⁹Be in Elliott's model with spin–orbit coupling: Casimir bounds

⁹Be is modelled as two protons and three neutrons in the p shell, a finite basis of three oscillator orbitals, outside ⁴He. In MeV,
H = −0.1 Q·Q − 2 Σl·s,
where Q = Σ √(16π/5) r²Y₂ is Elliott's quadrupole operator within the shell (oscillator length 1), and Σl·s is the spin–orbit coupling. Bound the ground-state energy E.

Bounds are rounded outwards (lower ones down, upper ones up). Gaps come from the printed numbers.

E is at least the sum of the terms' separate minima, which group theory bounds. Q·Q = 4C − 3L(L + 1) ≤ 4C, with the SU(3) Casimir C = λ² + μ² + λμ + 3λ + 3μ. The orbital symmetry is a Young diagram of 5 boxes, with at most four columns (for the four spin–isospin states). Its greatest C comes from giving its rows to orbitals (n_z, n_x, n_y) in an extreme order, with λ = Σ(n_z − n_x) and μ = Σ(n_x − n_y). For [4 1],
4·(1,0,0) + (0,1,0) = (4, 1, 0), so (λ, μ) = (3, 1) and C = 25.
The four diagrams are:
diagram | quanta | (λ, μ) | C | −0.4 C
[4 1] | (4, 1, 0) | (3, 1) | 25 | −10
[3 2] | 3·(1,0,0) + 2·(0,1,0) = (3, 2, 0) | (1, 2) | 16 | −6.4
[3 1 1] | 3·(1,0,0) + (0,1,0) + (0,0,1) = (3, 1, 1) | (2, 0) | 10 | −4
[2 2 1] | 2·(1,0,0) + 2·(0,1,0) + (0,0,1) = (2, 2, 1) | (0, 1) | 4 | −1.6

Next, l·s is 1/2 in p3/2 and −1 in p1/2. Filling in that order with protons and with neutrons, Σl·s ≤ [2·(1/2)] + [3·(1/2)] = 5/2. Together, E ≥ −10 − 2·(5/2) = −15 MeV.

The density-matrix conditions DQG (⟨O†O⟩ ≥ 0 for O quadratic in the nucleon operators) and T1, T2 (⟨O†O + OO†⟩ ≥ 0 for cubic O), averaged over isospin with ⟨T²⟩ ≥ 3/4, treat the terms together. The caps Q·Q ≤ 100 and Σl·s ≤ 5/2 can be added to them. Gaps to the best upper bound are shares of the quadrupole energy's cap, 10 MeV, and the relaxations' means are uncertified.
method | bound | gap | ⟨Q·Q⟩ | ⟨Σl·s⟩ | time
separate minima | ≥ −15.00 | 30% | – | – | –
DQG | ≥ −13.90 | 19% | 103.57 | 1.77 | 20 ms
DQG, caps | ≥ −13.87 | 19% | 100.00 | 1.93 | 20 ms
DQG, T1, T2 | ≥ −13.06 | 11% | 90.50 | 2.00 | 60 ms
DQG, T1, T2, caps | ≥ −13.06 | 11% | 90.50 | 2.00 | 50 ms
Hartree–Fock | ≤ −10.47 | – | 63.68 | 2.05 | 60 ms
diagonalization | ≤ −11.96 | – | 80.79 | 1.95 | 8 ms

The DQG optimum exceeds Q·Q's cap by 3.57. Adding one cap alone raises its bound to −13.87 for Q·Q, and the other changes nothing to these digits. With T1 and T2, the caps add nothing to these digits. In the best trial state, the terms fall short of their caps by 0.1·(100 − 80.79) ≈ 1.92 MeV (Q·Q) and 2·(2.5 − 1.95) ≈ 1.10 MeV (Σl·s). In all, −13.06 ≤ E ≤ −11.96 MeV, with the lower bound from the row for DQG, T1 and T2, whose own certificate isn't printed. Any other diagram raises the separate minima by at least 3.6, and E is at most 3.04 above them, so the ground state has weight at least 1 − 3.04/3.6 ≥ 0.15 in [4 1].